A lower bound from an effective Hamiltonian: 6 electrons in 6 orbitals of the molecule ClC1=CN1

The molecule C₂H₂ClN (SMILES ClC1=CN1, with its heavy atoms numbered from the left). Bond lengths in Å: C2–C3 1.29; C3–N 1.51; N–H6 1.03. We keep 6 electrons in 6 delocalized RHF/6-31G* orbitals, named by their main parts, and freeze the other 32. Filled in the mean field: 1 = σ(N–H6) + σ(C3–N), 2 = σ(N–H6) − σ(C3–N), 3 = π(C2–C3). Empty: 4 = π*(C2–C3), 5 = σ*(C3–N) − σ*(N–H6), 6 = σ*(C3–N) + σ*(N–H6).
H = Σ h_pq E_pq + ½ Σ (pq|rs) (E_pq E_rs − δ_qr E_ps), where E_pq = a†_p↑ a_q↑ + a†_p↓ a_q↓. It is defined by these rounded integrals, in millihartree, with h_pq = h_qp and (pq|rs) = (qp|rs) = (rs|pq). Any others are small, and are set to zero.
h11 = −3198, h22 = −2872, h33 = −2251, h44 = −1897, h55 = −2246, h66 = −1991, h12 = 79, h13 = 25, h14 = 23, h15 = 241, h16 = −221, h23 = 80, h24 = 5, h25 = −43, h26 = −167, h34 = 89, h35 = −20, h36 = 27, h45 = 16, h46 = −9, h56 = −63
(11|11) = 690, (11|22) = 531, (11|33) = 338, (11|44) = 311, (11|55) = 531, (11|66) = 591, (22|22) = 555, (22|33) = 372, (22|44) = 365, (22|55) = 536, (22|66) = 494, (33|33) = 457, (33|44) = 463, (33|55) = 396, (33|66) = 307, (44|44) = 496, (44|55) = 396, (44|66) = 279, (55|55) = 586, (55|66) = 461, (66|66) = 623
(12|12) = 96, (13|13) = 26, (14|14) = 6, (15|15) = 88, (16|16) = 89, (23|23) = 25, (24|24) = 14, (25|25) = 101, (26|26) = 82, (34|34) = 131, (35|35) = 16, (36|36) = 15, (45|45) = 15, (46|46) = 3, (56|56) = 56
(11|12) = 36, (11|13) = −51, (11|14) = −13, (11|15) = −105, (11|16) = 53, (11|23) = −59, (11|24) = 4, (11|25) = 67, (11|26) = 43, (11|34) = −14, (11|36) = 6, (11|45) = −10, (11|46) = 4, (11|56) = −45, (22|12) = −35, (22|13) = −13, (22|14) = −4, (22|15) = −51, (22|16) = 57, (22|23) = −22, (22|24) = −12, (22|25) = 14, (22|26) = 58, (22|34) = −35, (22|35) = −5, (22|36) = −10, (22|45) = 3, (22|46) = 5, (22|56) = 36, (33|12) = −33, (33|13) = 31, (33|15) = 8, (33|16) = 26, (33|23) = 24, (33|24) = 4, (33|25) = −50, (33|26) = −4, (33|35) = 16, (33|36) = −16, (33|46) = −5, (33|56) = 38, (44|12) = −46, (44|13) = 38, (44|14) = 4, (44|15) = 13, (44|16) = 30, (44|23) = 32, (44|24) = 3, (44|25) = −64, (44|26) = −6, (44|34) = 7, (44|35) = 17, (44|36) = −21, (44|45) = 3, (44|46) = −6, (44|56) = 49, (55|12) = −66, (55|13) = 2, (55|14) = −12, (55|15) = −61, (55|16) = 69, (55|23) = −16, (55|24) = −12, (55|25) = −16, (55|26) = 35, (55|34) = −67, (55|35) = 10, (55|36) = −11, (55|45) = −4, (55|46) = 4, (55|56) = 44, (66|12) = 75, (66|13) = −60, (66|14) = −5, (66|15) = −57, (66|16) = 17, (66|23) = −57, (66|25) = 85, (66|26) = 54, (66|35) = −16, (66|36) = 12, (66|45) = −4, (66|46) = 7, (66|56) = −45
(12|13) = −37, (12|14) = 3, (12|15) = 9, (12|16) = −20, (12|23) = −21, (12|24) = 6, (12|25) = 38, (12|26) = 2, (12|34) = 28, (12|35) = −11, (12|36) = 10, (12|46) = 2, (12|56) = −49, (13|15) = 9, (13|16) = 8, (13|23) = 14, (13|24) = 4, (13|25) = −25, (13|26) = −4, (13|34) = −2, (13|35) = 11, (13|36) = −6, (13|45) = −4, (13|46) = −4, (13|56) = 25, (14|15) = −3, (14|23) = 6, (14|25) = 5, (14|26) = 6, (14|34) = 20, (14|35) = −5, (14|36) = −4, (14|45) = 7, (15|16) = −49, (15|23) = 8, (15|24) = −3, (15|25) = −56, (15|26) = −50, (15|34) = −19, (15|35) = 2, (15|36) = 14, (15|45) = −2, (15|56) = 12, (16|25) = −6, (16|26) = 61, (16|34) = −7, (16|35) = 10, (16|36) = −29, (16|46) = −2, (16|56) = 26, (23|24) = −7, (23|25) = −24, (23|26) = −5, (23|34) = 4, (23|35) = −4, (23|36) = −9, (23|45) = 11, (23|56) = 17, (24|25) = 10, (24|26) = 2, (24|34) = 24, (24|35) = 9, (24|36) = 2, (24|45) = −10, (24|46) = −6, (24|56) = −6, (25|26) = 43, (25|34) = 46, (25|35) = −12, (25|36) = 4, (25|45) = −2, (25|46) = −2, (25|56) = −34, (26|34) = 16, (26|36) = −23, (26|45) = 2, (26|56) = 20, (34|35) = −5, (34|36) = −4, (34|45) = 7, (34|46) = −12, (34|56) = −23, (35|45) = −13, (35|46) = −5, (35|56) = 6, (36|45) = −5, (36|56) = −16, (45|46) = 4, (45|56) = 2

The aim is a lower bound on the lowest singlet level from a small matrix. The search is for the few configurations that have to be treated exactly. The exact low levels and their states were computed first, by diagonalization. No proof relies on them, but they were used to pose the problem, and help to choose where to start, which bounds to try or keep and when to stop. A ket such as |22ud00⟩ is the normalized, spin-adapted configuration with those occupations n1, n2, …, where u and d are single electrons that raise and lower the running spin by ½ (Condon–Shortley phases, creators in orbital order). Numbers are shown rounded, so 0.00 need not be exactly zero, and bounds are rounded outwards. Any number whose inputs aren't all shown comes from unrounded values, and a list of the lowest or largest may stop within a tie.

Setting up
E₁ ≤ E₂ ≤ … are the levels of H on the 175 singlet configurations of 6 electrons.
Measure energies from ⟨222000|H|222000⟩ = 2h11 + 2h22 + 2h33 + (11|11) + (22|22) + (33|33) + 4(11|22) + 4(11|33) + 4(22|33) − 2(12|12) − 2(13|13) − 2(23|23) = −2·3198 − 2·2872 − 2·2251 + 690 + 555 + 457 + 4·531 + 4·338 + 4·372 − 2·96 − 2·26 − 2·25 = −10270. The mean field of |222000⟩, F_pq = h_pq + Σ_r n_r [(pq|rr) − ½(pr|rq)], has F11 = −892, F22 = −632, F33 = −425, F44 = 230, F55 = 475 and F66 = 607, with the rest at most 2 in size.
The lowest diagonal energies:
  |222000⟩ at 0
  ⟨22ud00|H|22ud00⟩ = F44 − F33 − (33|44) + 2(34|34) = 230 + 425 − 463 + 2·131 = 454 (π → π*)
  ⟨2u2d00|H|2u2d00⟩ = F44 − F22 − (22|44) + 2(24|24) = 230 + 632 − 365 + 2·14 = 525
  ⟨22u0d0|H|22u0d0⟩ = F55 − F33 − (33|55) + 2(35|35) = 475 + 425 − 396 + 2·16 = 536
  |220200⟩ at 673

Round 1
Gershgorin's theorem, with positive weights w, comes from a square (w_g c_f ± w_f c_g)² in the amplitudes of each two coupled configurations. Outside a chosen model space, it puts H above the diagonal matrix G_f = H_ff − R_f/w_f, with R_f = Σ |H_fg| w_g over the others outside. If the model space has m configurations, then by min-max level m + 1 is at least the lowest row G_f.
Take |222000⟩ as the model space. To reach a target t, start at w = 1 and keep raising each weight to the first whole number above R_f/(H_ff − t).
Take the target t = 0.2 H_ff − 390, the best for the fold below of ten that were tried, each raised by bisection as far as limited weights allow. 58 rows fall short, the worst needing 1554/753 = 2.1 for |22ud00⟩, 1482/810 = 1.8 for |2u2d00⟩ and 1456/819 = 1.8 for |22u0d0⟩. The weights settle at 36 for |22ud00⟩; 31 for |2u2d00⟩; 29 for |2u20d0⟩ and |2udud0⟩; 28 for |22u0d0⟩; 27 for |u22d00⟩ and |2uudd0⟩; 4 to 26 for 167 more. For example:
  |22ud00⟩: 454 − (81·29 to |2u20d0⟩ + 101·18 to |20ud20⟩ + 22869 to 64 others)/36 = −297
Let i and j run over a model space, and on the span of the other configurations let H be at least a diagonal matrix with entries b_f > e. Completing the square in their amplitudes folds them into the effective Hamiltonian M_ij = H_ij − Σ_f H_if H_fj/(b_f − e) (Löwdin's partitioning). As H − e has no more negative eigenvalues than M − e, and M falls as e rises, level k is at least the lesser of e and M's k-th eigenvalue.
Fold into |222000⟩, with b_f = 0.2 H_ff − 390 and e = −384. This e is a round value near the best one, which was found numerically. The largest terms:
  |220200⟩: coupling 131; H_ff = 673, b_f − e = 129
  |202020⟩: coupling 101; H_ff = 1413, b_f − e = 277
  |ud2002⟩: coupling −86; H_ff = 1989, b_f − e = 392
  |022020⟩: coupling 88; H_ff = 2062, b_f − e = 406
Then:
  M11 = 0 − 131²/129 − 101²/277 − 88²/406 − … = −384.51
So E₁ ≥ −384.6.
A configuration with the coupling v to M's eigenvector costs the bound v²/(b_f − e), against a second-order estimate of v²/(H_ff − e). Moving it into the model space should save about the difference, but moving in a low configuration may instead raise every b_f.
Candidates:
  |22ud00⟩: H_ff = 454, v = −2.83, cost 0.094, estimate 0.010
  |220200⟩: H_ff = 673, v = 131, cost 133, estimate 16
  |2u2d00⟩: H_ff = 525, v = 2.8, cost 0.081, estimate 0.009
  |2uudd0⟩: H_ff = 1123, v = 64, cost 19, estimate 2.7
  |202020⟩: H_ff = 1413, v = 101, cost 37, estimate 5.7
Moving in each pair, with a new scan of the targets for each:
  |22ud00⟩ and |220200⟩, with t = 0.2 H_ff − 340: E₁ ≥ −298
  |22ud00⟩ and |2u2d00⟩, with t = −200: E₁ ≥ −329
  |22ud00⟩ and |2uudd0⟩, with t = −220: E₁ ≥ −331
  |22ud00⟩ and |202020⟩, with t = −240: E₁ ≥ −342
  |220200⟩ and |2u2d00⟩, with t = 0.2 H_ff − 350: E₁ ≥ −303
  |220200⟩ and |2uudd0⟩, with t = 0.2 H_ff − 360: E₁ ≥ −305
  |220200⟩ and |202020⟩, with t = 0.2 H_ff − 370: E₁ ≥ −295
  |2u2d00⟩ and |2uudd0⟩, with t = 0.2 H_ff − 340: E₁ ≥ −351
  |2u2d00⟩ and |202020⟩, with t = −260: E₁ ≥ −340
  |2uudd0⟩ and |202020⟩, with t = −270: E₁ ≥ −347

Round 2
Take |222000⟩, |220200⟩ and |202020⟩ as the model space.
Take the target t = 0.2 H_ff − 370. 59 rows fall short, the worst needing 1547/733 = 2.1 for |22ud00⟩, 1474/790 = 1.9 for |2u2d00⟩ and 1412/799 = 1.8 for |22u0d0⟩. The weights settle at 33 for |22ud00⟩; 29 for |2u2d00⟩; 26 for |2u20d0⟩ and |2udud0⟩; 25 for |22u0d0⟩ and |u22d00⟩; 4 to 23 for 166 more. For example:
  |22ud00⟩: 454 − (81·26 to |2u20d0⟩ + 101·15 to |20ud20⟩ + 20428 to 63 others)/33 = −275
Fold into |222000⟩, |220200⟩ and |202020⟩, with b_f = 0.2 H_ff − 370 and e = −295. The largest terms:
  |22u0d0⟩: couplings 1.4, 9.9, 34; H_ff = 536, b_f − e = 32
  |2uudd0⟩: couplings 64, 80, 80; H_ff = 1123, b_f − e = 150
  |200220⟩: couplings 0, 101, 131; H_ff = 2094, b_f − e = 344
  |ud20ud⟩: couplings 56, 0, −92; H_ff = 1778, b_f − e = 281
  |022020⟩: couplings 88, 0, 96; H_ff = 2062, b_f − e = 337
Then:
  M11 = 0 − 64²/150 − 55²/113 − 86²/323 − … = −280.7
  M22 = 673 − 80²/150 − 101²/344 − 86²/447 − … = 404.6
  M33 = 1413 − 131²/344 − 80²/150 − 34²/32 − … = 1049.5
  M23 = 0 − 80·80/150 − 101·131/344 − 9.9·34/32 + … = −102.4
  M13 = 101 − 64·80/150 − 88·96/337 + 56·92/281 + … = 41.1
M's lower triangle:
  |222000⟩: −280.7
  |220200⟩: 84.8, 404.6
  |202020⟩: 41.1, −102.4, 1049.55
Its eigenvalues are −293.2, 400.6 and 1066.0. So E₁ ≥ −295.
The eigenvector for E₁ is (0.99, −0.13, −0.04). Candidates:
  |22ud00⟩: H_ff = 454, v = −3.7, cost 0.86, estimate 0.018
  |2u2d00⟩: H_ff = 525, v = 3.6, cost 0.44, estimate 0.016
  |2udud0⟩: H_ff = 941, v = −51, cost 23, estimate 2.1
  |ud2020⟩: H_ff = 1742, v = 81, cost 24, estimate 3.2
  |ud2002⟩: H_ff = 1989, v = −86, cost 23, estimate 3.2
Moving in each pair, with a new scan of the targets for each:
  |22ud00⟩ and |2u2d00⟩, with t = 0.2 H_ff − 310: E₁ ≥ −263
  |22ud00⟩ and |2udud0⟩, with t = 0.2 H_ff − 300: E₁ ≥ −249
  |22ud00⟩ and |ud2020⟩, with t = 0.2 H_ff − 320: E₁ ≥ −258
  |22ud00⟩ and |ud2002⟩, with t = 0.2 H_ff − 330: E₁ ≥ −267
  |2u2d00⟩ and |2udud0⟩, with t = 0.2 H_ff − 320: E₁ ≥ −259
  |2u2d00⟩ and |ud2020⟩, with t = 0.2 H_ff − 330: E₁ ≥ −264
  |2u2d00⟩ and |ud2002⟩, with t = 0.2 H_ff − 340: E₁ ≥ −272
  |2udud0⟩ and |ud2020⟩, with t = 0.2 H_ff − 330: E₁ ≥ −253
  |2udud0⟩ and |ud2002⟩, with t = 0.2 H_ff − 330: E₁ ≥ −257
  |ud2020⟩ and |ud2002⟩, with t = 0.2 H_ff − 350: E₁ ≥ −267

Round 3
Take |222000⟩, |220200⟩, |202020⟩, |22ud00⟩ and |2udud0⟩ as the model space.
Take the target t = 0.2 H_ff − 300. 63 rows fall short, the worst needing 1421/720 = 2.0 for |2u2d00⟩, 1388/729 = 1.9 for |22u0d0⟩ and 1581/904 = 1.7 for |22u00d⟩. The weights settle at 39 for |2u2d00⟩; 35 for |22u0d0⟩; 34 for |u22d00⟩; 31 for |22u00d⟩; 30 for |2u20d0⟩ and |2udu0d⟩; 5 to 29 for 164 more. For example:
  |2u2d00⟩: 525 − (118·25 to |uu2dd0⟩ + 88·21 to |202ud0⟩ + 22620 to 62 others)/39 = −178
Fold into |222000⟩, |220200⟩, |202020⟩, |22ud00⟩ and |2udud0⟩, with b_f = 0.2 H_ff − 300 and e = −249. The largest terms:
  |2u20d0⟩: couplings 0, 0, −42, 81, 28; H_ff = 773, b_f − e = 104
  |2uudd0⟩: couplings 64, 80, 80, −9.8, −175; H_ff = 1123, b_f − e = 174
  |20ud20⟩: couplings 0, 0, −85, 101, 23; H_ff = 1871, b_f − e = 323
  |200220⟩: couplings 0, 101, 131, 0, −55; H_ff = 2094, b_f − e = 368
  |ud20ud⟩: couplings 56, 0, −92, 0, 0.50; H_ff = 1778, b_f − e = 305
  |022020⟩: couplings 88, 0, 96, 0, 0; H_ff = 2062, b_f − e = 361
Then:
  M11 = 0 − 64²/174 − 86²/347 − 88²/361 − … = −230.3
  M22 = 673 − 80²/174 − 101²/368 − 86²/471 − … = 435.9
  M33 = 1413 − 131²/368 − 80²/174 − 92²/305 − … = 1103.6
  M44 = 454 − 81²/104 − 101²/323 − 83²/239 − … = 147.5
  M35 = −24 + 80·175/174 + 131·55/368 + 42·28/104 + … = 98.7
M's lower triangle:
  |222000⟩: −230.3
  |220200⟩: 99.5, 435.92
  |202020⟩: 58.9, −83.7, 1103.6
  |22ud00⟩: 0.9, 30.6, 67.0, 147.5
  |2udud0⟩: 9.5, 77.96, 98.7, −19.9, 548.6
Its eigenvalues are −248.7, 135.5, 397.5, 588.0 and 1133.1. So E₁ ≥ −249.

A trial state for E₁
Let ψ be the normalized lowest state in a trial space of selected configurations, with the mean μ (an upper bound), the residual r = (H − μ)ψ and the variance σ² = |r|². Select |222000⟩, |220200⟩, |202020⟩, |22ud00⟩ and |2udud0⟩. Then μ = −33.8 and σ² = 64200. Here ψ = 0.98|222000⟩ − 0.18|220200⟩ − 0.07|202020⟩ + 0.05|2udud0⟩ + 0.01|22ud00⟩.

Result
So E₁ lies in [−249, −33.8], a window of 215.2. Diagonalization gives E₁ = −69.4 and E₂ = 389 (computed).

A second case: 6 electrons in a triplet, with the same Hamiltonian

The aim is a lower bound on the lowest triplet level from a small matrix. The search is for the few configurations that have to be treated exactly. Again the exact levels and states were used to pose the problem, and help to choose where to start, which bounds to try or keep and when to stop.

Setting up
E₁ ≤ E₂ ≤ … are the levels of H on the 189 triplet configurations of 6 electrons.
Measure energies from ⟨22uu00|H|22uu00⟩ = −10078. The mean field of |22uu00⟩ has F11 = −909, F22 = −633.5, F33 = −256, F44 = 80.5, F55 = 475.5, F66 = 585, F13 = 12.5, F15 = 8, F23 = 9, F25 = −11 and F56 = 10, with the rest at most 7 in size.
The lowest diagonal energies:
  |22uu00⟩ at 0
  ⟨2u2u00|H|2u2u00⟩ = F33 − F22 + ½(33|33) − (22|33) + ½(23|23) − ½(24|24) + ½(34|34) = −256 + 633.5 + ½·457 − 372 + ½·25 − ½·14 + ½·131 = 305
  ⟨22u0u0|H|22u0u0⟩ = F55 − F44 + ½(44|44) − (44|55) + ½(34|34) − ½(35|35) + ½(45|45) = 475.5 − 80.5 + ½·496 − 396 + ½·131 − ½·16 + ½·15 = 312
  |2u20u0⟩ at 379

Round 1
Take |22uu00⟩ as the model space.
Take the target t = 0.2 H_ff − 450, the best for the fold below of ten that were tried, each raised by bisection as far as limited weights allow. 58 rows fall short, the worst needing 1500/694 = 2.2 for |2u2u00⟩, 1455/700 = 2.1 for |22u0u0⟩ and 1672/876 = 1.9 for |22u00u⟩. The weights settle at 34 for |2u2u00⟩; 30 for |22u0u0⟩ and |u22u00⟩; 28 for |22u00u⟩ and |2uduu0⟩; 26 for |2u20u0⟩ and |u2duu0⟩; 4 to 25 for 181 more. For example:
  |2u2u00⟩: 305 − (119·22 to |uu2ud0⟩ + 46·30 to |u22u00⟩ + 19588 to 78 others)/34 = −389
Fold into |22uu00⟩, with b_f = 0.2 H_ff − 450 and e = −397. This e is a round value near the best one, which was found numerically. The largest terms:
  |2u2u00⟩: coupling −33; H_ff = 305, b_f − e = 8
  |20uu20⟩: coupling 101; H_ff = 1417, b_f − e = 230
  |20uu02⟩: coupling 82; H_ff = 1803, b_f − e = 308
  |uduu02⟩: coupling −86; H_ff = 1963.5, b_f − e = 340
Then:
  M11 = 0 − 33²/8 − 101²/230 − 86²/340 − … = −407.64
So E₁ ≥ −407.7.
Candidates:
  |22u0u0⟩: H_ff = 312, v = 0, cost 0, estimate 0
  |2u2u00⟩: H_ff = 305, v = −33, cost 136, estimate 1.6
  |20uu20⟩: H_ff = 1417, v = 101, cost 44, estimate 5.6
Moving in each one, with a new scan of the targets for each:
  |22u0u0⟩, with t = 0.2 H_ff − 430: E₁ ≥ −379
  |2u2u00⟩, with t = 0.2 H_ff − 420: E₁ ≥ −358
  |20uu20⟩, with t = 0.2 H_ff − 440: E₁ ≥ −387

Round 2
Take |22uu00⟩ and |2u2u00⟩ as the model space.
Take the target t = 0.2 H_ff − 420. 60 rows fall short, the worst needing 1444/670 = 2.2 for |22u0u0⟩, 1672/846 = 2.0 for |22u00u⟩ and 1689/915 = 1.8 for |u22u00⟩. The weights settle at 34 for |22u0u0⟩; 33 for |22u00u⟩; 30 for |2uduu0⟩; 29 for |2u20u0⟩, |2u200u⟩ and |u22u00⟩; 28 for |u2duu0⟩; 4 to 27 for 180 more. For example:
  |22u0u0⟩: 312 − (56·25 to |220uu0⟩ + 37·33 to |22u00u⟩ + 19657 to 77 others)/34 = −343
Fold into |22uu00⟩ and |2u2u00⟩, with b_f = 0.2 H_ff − 420 and e = −358. The largest terms:
  |22u0u0⟩: couplings 0, −11; H_ff = 312, b_f − e = 0.40
  |202uu0⟩: couplings −24, 68; H_ff = 1026, b_f − e = 143
  |20uu20⟩: couplings 101, 12; H_ff = 1417, b_f − e = 221
  |u22u00⟩: couplings −38, 46; H_ff = 619, b_f − e = 62
  |uu2ud0⟩: couplings −38, 119; H_ff = 1382, b_f − e = 214
Then:
  M11 = 0 − 101²/221 − 38²/62 − 82²/299 − … = −286.9
  M22 = 305 − 11²/0.40 − 119²/214 − 46²/62 − … = −316.1
  M12 = −33 + 38·46/62 + 38·119/214 + 24·68/143 + … = 17.9
M's lower triangle:
  |22uu00⟩: −286.9
  |2u2u00⟩: 17.9, −316.1
Its eigenvalues are −324.6 and −278.4. So E₁ ≥ −358.
The eigenvector for E₁ is (−0.43, 0.90). Candidates:
  |22u0u0⟩: H_ff = 312, v = −9.9, cost 247, estimate 0.15
  |22u00u⟩: H_ff = 533, v = −2.57, cost 0.15, estimate 0.007
  |u22u00⟩: H_ff = 619, v = 58, cost 54, estimate 3.4
  |uu2ud0⟩: H_ff = 1382, v = 124, cost 71, estimate 8.8
Moving in each pair, with a new scan of the targets for each:
  |22u0u0⟩ and |22u00u⟩, with t = 0.2 H_ff − 380: E₁ ≥ −312
  |22u0u0⟩ and |u22u00⟩, with t = 0.2 H_ff − 370: E₁ ≥ −299
  |22u0u0⟩ and |uu2ud0⟩, with t = 0.2 H_ff − 380: E₁ ≥ −314
  |22u00u⟩ and |u22u00⟩, with t = 0.2 H_ff − 370: E₁ ≥ −313
  |22u00u⟩ and |uu2ud0⟩, with t = 0.2 H_ff − 370: E₁ ≥ −313
  |u22u00⟩ and |uu2ud0⟩, with t = 0.2 H_ff − 390: E₁ ≥ −328

Round 3
Take |22uu00⟩, |2u2u00⟩, |22u0u0⟩ and |u22u00⟩ as the model space.
Take the target t = 0.2 H_ff − 370. 63 rows fall short, the worst needing 1284/673 = 1.9 for |2u20u0⟩, 1631/796 = 2.0 for |22u00u⟩ and 1680/945 = 1.8 for |2uduu0⟩. The weights settle at 40 for |22u00u⟩; 38 for |2u20u0⟩; 37 for |2u200u⟩ and |2uduu0⟩; 36 for |u2duu0⟩; 35 for |u220u0⟩; 5 to 34 for 179 more. For example:
  |22u00u⟩: 533 − (152.3·27 to |2uu0du⟩ + 56·37 to |2u200u⟩ + 25081 to 66 others)/40 = −249
Fold into |22uu00⟩, |2u2u00⟩, |22u0u0⟩ and |u22u00⟩, with b_f = 0.2 H_ff − 370 and e = −299. The largest terms:
  |220uu0⟩: couplings 5, −4, −56, 11; H_ff = 630, b_f − e = 55
  |2u20u0⟩: couplings −11, −3, 15, 0; H_ff = 379, b_f − e = 4.8
  |202uu0⟩: couplings −24, 68, 7, 38; H_ff = 1026, b_f − e = 134
  |20uu20⟩: couplings 101, 12, −10, 0; H_ff = 1417, b_f − e = 212
  |uu2ud0⟩: couplings −38, 119, 0, 141; H_ff = 1382, b_f − e = 205
  |022uu0⟩: couplings 9, 9, 0, −112; H_ff = 1778, b_f − e = 285
Then:
  M11 = 0 − 101²/212 − 11²/4.8 − 82²/290 − … = −289.8
  M22 = 305 − 119²/205 − 68²/134 − 60²/153 − … = 4.6
  M33 = 312 − 56²/55 − 15²/4.8 − 37²/36 − … = −65.8
  M44 = 619 − 141²/205 − 112²/285 − 92²/210 − … = 217.8
  M24 = 46 − 119·141/205 − 68·38/134 − 56·101/346 + … = −47.2
M's lower triangle:
  |22uu00⟩: −289.8
  |2u2u00⟩: −12.7, 4.6
  |22u0u0⟩: 44.9, −35.3, −65.8
  |u22u00⟩: 6.9, −47.2, 22.3, 217.8
Its eigenvalues are −298.6, −74.5, 8.8 and 231.1. So E₁ ≥ −299.

A trial state for E₁
Select |22uu00⟩, |2u2u00⟩, |22u0u0⟩ and |u22u00⟩. Then μ = −5.29 and σ² = 69300. Here ψ = 0.99|22uu00⟩ + 0.10|2u2u00⟩ + 0.05|u22u00⟩ + ….

Result
So E₁ lies in [−299, −5.2], a window of 293.8. Diagonalization gives E₁ = −45.3 and E₂ = 235 (computed).